A donor with three different masses

The masses along x, y and z are 1, 1.25 and 2.5. In effective atomic units H = ½p_x² + 0.4p_y² + 0.2p_z² − 1/r. Enclose E, the second level with odd parity under x → −x, odd parity under y → −y and even parity under z → −z, in the 3D continuum.

Bounds are rounded outwards (lower ones down, upper ones up), and each ε up to which W ≥ 0 is proved is rounded down. Gaps and percentages come from the printed numbers.

Lowering every inverse mass to 0.4 leaves a Coulomb level with n = 4, so E ≥ −1/(2·0.4·4²) ≥ −0.07813.

To prove E ≥ ε, show that H − ε has at most one negative eigenvalue. For a share t of the kinetic energy, write H − ε = [t(p² + λ²)/2 − 1/r] + W. The bracket is diagonal in the Sturmians, which are Coulomb functions with the common exponent λ and ⟨1/r⟩ = 1. Its entries are tλn − 1, with n = radial nodes + ℓ + 1, so only the first few are negative. W is a sum of squares ‖Xψ‖². Projecting each Xψ on a few Sturmians can only lower it, and leaves a finite matrix (Bazley–Fox).

Take t = 0.4, λ = 0.51 and ε = −0.05203, so that W = 0.3p_x² + 0.2p_y² + 0.00001. Drop the last term, which is positive. Let c₁ to c₅ be ψ's coefficients on (nℓ, abs(m)) = (3d, 2), (4d, 2), (5d, 2), (5g, 4), (5g, 2). The bracket is nonnegative on all others, and on these it gives
  −0.388c₁² − 0.184c₂² + 0.02c₃² + 0.02c₄² + 0.02c₅².
Projected on n ≤ 4, the term in p_x² adds
  0.18360(c₁ + (√6/12)c₂ − (√21/42)c₃ − (5/8)c₄ + (5√7/56)c₅)²
  + 0.11475(c₂ + (√14/7)c₃ + (√6/12)c₄ − (√42/84)c₅)²
  + 0.076500(c₃)²
  + 0.076500(c₄)²
  + 0.076500(c₅)².
The term in p_y² adds
  0.12240(c₁ + (√6/12)c₂ − (√21/42)c₃ + (5/8)c₄ + (5√7/56)c₅)²
  + 0.076500(c₂ + (√14/7)c₃ − (√6/12)c₄ − (√42/84)c₅)²
  + 0.051000(c₃)²
  + 0.051000(c₄)²
  + 0.051000(c₅)².
The sum has the diagonal −0.0820, 0.0200, 0.206, 0.275, 0.166. Eliminating c₅ down to c₁ gives the pivots 0.166, 0.274, 0.204, −0.025, 0.104. With only one negative pivot, E ≥ −0.05203.

Now every square is projected on n ≤ N + 1 and ℓ ≤ max ℓ + 1. The upper bound is Rayleigh–Ritz's on n ≤ N, with its own λ, and both are checked in interval arithmetic.
N | max ℓ | functions | λ | t | lower | upper | gap/binding | seconds, given λ
4 | 3 | 2 | 0.45 | 0.39 | −0.0426 | −0.0377 | 0.13 | 0.05
5 | 4 | 5 | 0.45 | 0.39 | −0.0403 | −0.0380 | 0.059 | 0.05
7 | 6 | 14 | 0.45 | 0.38 | −0.039186 | −0.039015 | 0.0044 | 0.05
9 | 8 | 30 | 0.5 | 0.31 | −0.0391110 | −0.0390939 | 4.4e-4 | 0.06
12 | 11 | 70 | 0.5 | 0.31 | −0.03910172 | −0.03910088 | 2.1e-5 | 0.07
16 | 12 | 154 | 0.6 | 0.21 | −0.039101080 | −0.039101036 | 1.1e-6 | 0.1
22 | 14 | 336 | 0.8 | 0.12 | −0.0391010490 | −0.0391010464 | 6.6e-8 | 0.4
The binding energy obeys 0.0391010464 ≤ −E ≤ 0.0391010490, and relative gaps use its lower end. The earlier lower bounds fall short of the best upper one by 99.8% (heaviest mass) and 33% (the worked projection).

At N = 12 and ε = −0.03910172, W = 0.345p_x² + 0.245p_y² + 0.045p_z² + 0.00035172. Without the term in p_x², the bound is −0.064; without p_y², the bound is −0.058; without p_z², the bound is −0.0407.

Keeping only the lowest angular momenta, at N = 12 and the same λ, with t searched afresh:
max ℓ | its weight in ψ at N = 22 (uncertified) | lower | upper
2 | 0.9509 | −0.0430 | −0.0377
4 | 0.0455 | −0.03929 | −0.03893
6 | 0.0034 | −0.0391094 | −0.039088
8 | 1.8e-4 | −0.03910202 | −0.03910022

At N = 12 and λ = 0.5, a small t leaves more Sturmians with tλn < 1, and a large t makes W ≥ 0 fail sooner:
t | 1/(tλ) | W ≥ 0 is proved up to ε = | lower
0.03 | 66.7 | −0.00375 | none found
0.08 | 25.0 | −0.01000 | none found
0.2 | 10.0 | −0.02500 | −0.0391022
0.31 | 6.45 | −0.03875 | −0.03910172
0.35 | 5.71 | −0.04375 | −0.04376

The best Ritz function's moments (uncertified) are ⟨1/r⟩ ≈ 0.0782, ⟨x²⟩ ≈ 140, ⟨y²⟩ ≈ 131, ⟨z²⟩ ≈ 44.2, ⟨p_x²⟩ ≈ 0.0342, ⟨p_y²⟩ ≈ 0.0407 and ⟨p_z²⟩ ≈ 0.0287.

Other levels, bounded the same way:
sector | level | lower | upper | level − E ≥ | ≤
even in x, even in y, even in z | 1 | −0.715848 | −0.715748 | −0.676747 | −0.676646
even in x, even in y, odd in z | 1 | −0.219996 | −0.219994 | −0.180895 | −0.180892
even in x, odd in y, even in z | 1 | −0.168795 | −0.168793 | −0.129694 | −0.129691
odd in x, odd in y, even in z | 1 | −0.068519 | −0.068516 | −0.029418 | −0.029414

Varying the mass along z:
mass along z | binding at least | at most
0.75 | 0.032917 | 0.032918
1.75 | 0.037169 | 0.037170
2.5 | 0.039101 | 0.039102
3.5 | 0.041181 | 0.041182